A sum of squares for a compass model in a field on an open chain of three sites

Each site has a spin ½ with Pauli matrices X, Y, Z, and a string is a product of these. Enclose the lowest eigenvalue E₀ of
  (a) H = 3Z₁Z₂ + 3X₂X₃ − Z₁ − Z₂ − Z₃
  (b) H = X₁X₂ + Z₂Z₃ − Y₁ − Y₂ − Y₃
  (c) H = X₁X₂ + Z₂Z₃ − Z₁ − Z₂ − Z₃

Bounds are rounded outwards (lower ones down, upper ones up). Unless stated otherwise, percentages come from the rounded numbers as printed.

(a) Giving each term its own lowest eigenvalue, E₀ ≥ −9. The aim is to write the energy as a constant plus squares A†A, whose means cannot be negative. In A†A, two strings with real coefficients leave a cross term only if they commute, and a relative factor i reverses that. Take
  A₁ = 3 + 4X₂X₃ + iX₂Y₃ − 2iZ₁Y₂X₃
    A₁†A₁ = 30 + 24X₂X₃ − 8Z₃ + 16Z₁Z₂ − 4Z₁Z₂Z₃
  A₂ = 1 + Z₁Z₂ − Z₁ − Z₂
    A₂² = 4 + 4Z₁Z₂ − 4Z₁ − 4Z₂
Let W = A₁†A₁ + 2A₂², and compare it with the energy term by term:
operator | coefficient in W | in 8H
Z₁Z₂ | 16 + 2·4 = 24 | 24
X₂X₃ | 24 | 24
Z₁ | 2·(−4) = −8 | −8
Z₂ | 2·(−4) = −8 | −8
Z₃ | −8 | −8
Z₁Z₂Z₃ | −4 | 0
1 | 30 + 2·4 = 38 | 0
So 8H = W − 38 + 4Z₁Z₂Z₃. As ⟨W⟩ ≥ 0 and no string's mean exceeds 1 in size, E₀ ≥ (−38 − 4)/8 = −21/4 = −5.25.

For an upper bound, take the state (unnormalized, with Z = 1 on ↑):
  2|↑↑↓⟩ − 5|↑↓↑⟩ on sites 1, 2 and 3, with ⟨Z₁⟩ = 1, ⟨Z₂⟩ = ⟨Z₁Z₂⟩ = −21/29, ⟨Z₃⟩ = 21/29, ⟨X₂X₃⟩ = −20/29
This gives ⟨H⟩ = 3·(−21/29) + 3·(−20/29) − 1 + 21/29 − 21/29 = −152/29 ≤ −5.2413.

Hence −5.25 ≤ E₀ ≤ −5.2413, a gap of 0.17% of the trial energy's depth below the spectrum's mean (at 0). Numerically (uncertified) E₀ ≈ −5.24264, so the lower bound has 85% of the slack. Of the unrounded lower bound's slack in the ground state, in shares rounded to add up, the squares in turn hold 100%, 0%, and the leftover terms 0%.

(b) Term by term, E₀ ≥ −5. Take
  A₁ = 1 + 2X₁X₂ − 2iZ₁X₂
    A₁†A₁ = 9 + 4X₁X₂ − 8Y₁
  A₂ = 2X₁ + 5X₂ − 4iZ₂ − 2iY₂Z₃
    A₂†A₂ = 49 + 20X₁X₂ − 40Y₂ + 20Z₂Z₃
  A₃ = Z₂ + 2Z₃ + 2iX₃
    A₃†A₃ = 9 + 4Z₂Z₃ − 8Y₃
Let W = 5A₁†A₁ + A₂†A₂ + 5A₃†A₃:
operator | in W | in 40H
X₁X₂ | 5·4 + 20 = 40 | 40
Z₂Z₃ | 20 + 5·4 = 40 | 40
Y₁ | 5·(−8) = −40 | −40
Y₂ | −40 | −40
Y₃ | 5·(−8) = −40 | −40
1 | 5·9 + 49 + 5·9 = 139 | 0
So 40H = W − 139. As ⟨W⟩ ≥ 0, E₀ ≥ −3.475.

For an upper bound, take the state:
  2|↑↑↑⟩ + 3i|↑↑↓⟩ + 2i|↑↓↑⟩ − |↑↓↓⟩ + i|↓↑↑⟩ − 2|↓↑↓⟩ − 3|↓↓↑⟩ − 2i|↓↓↓⟩ on sites 1, 2 and 3, with ⟨Y₁⟩ = ⟨Y₃⟩ = 8/9, ⟨Y₂⟩ = 7/9, ⟨X₁X₂⟩ = ⟨Z₂Z₃⟩ = −4/9
This gives ⟨H⟩ = −4/9 − 4/9 − 8/9 − 7/9 − 8/9 = −31/9 ≤ −3.4444.

Hence −3.475 ≤ E₀ ≤ −3.4444, a gap of 0.89% of the trial energy's depth below the spectrum's mean (at 0). Numerically E₀ ≈ −3.4495, so the lower bound has 83% of the slack. The squares hold 50%, 1%, 49%.

(c) Term by term, E₀ ≥ −5. Take
  A₁ = 1 + Z₂Z₃ − Z₂ − Z₃
    A₁² = 4 + 4Z₂Z₃ − 4Z₂ − 4Z₃
  A₂ = 3X₁ + 2X₂ + 2iY₁
    A₂†A₂ = 17 + 12X₁X₂ − 12Z₁
Let W = 3A₁² + A₂†A₂:
operator | in W | in 12H
X₁X₂ | 12 | 12
Z₂Z₃ | 3·4 = 12 | 12
Z₁ | −12 | −12
Z₂ | 3·(−4) = −12 | −12
Z₃ | 3·(−4) = −12 | −12
1 | 3·4 + 17 = 29 | 0
So 12H = W − 29. Thus E₀ ≥ −29/12 ≥ −2.4167.

For an upper bound, take the state:
  5|↑↑↑⟩ − 2|↓↓↑⟩ on sites 1, 2 and 3, with ⟨Z₁⟩ = ⟨Z₂⟩ = ⟨Z₂Z₃⟩ = 21/29, ⟨Z₃⟩ = 1, ⟨X₁X₂⟩ = −20/29
This gives ⟨H⟩ = −20/29 + 21/29 − 21/29 − 21/29 − 1 = −70/29 ≤ −2.4137.

Hence −2.4167 ≤ E₀ ≤ −2.4137, a gap of 0.12% of the trial energy's depth below the spectrum's mean (at 0). Numerically E₀ ≈ −2.41421, so the lower bound has 83% of the slack. The squares hold 0%, 100%.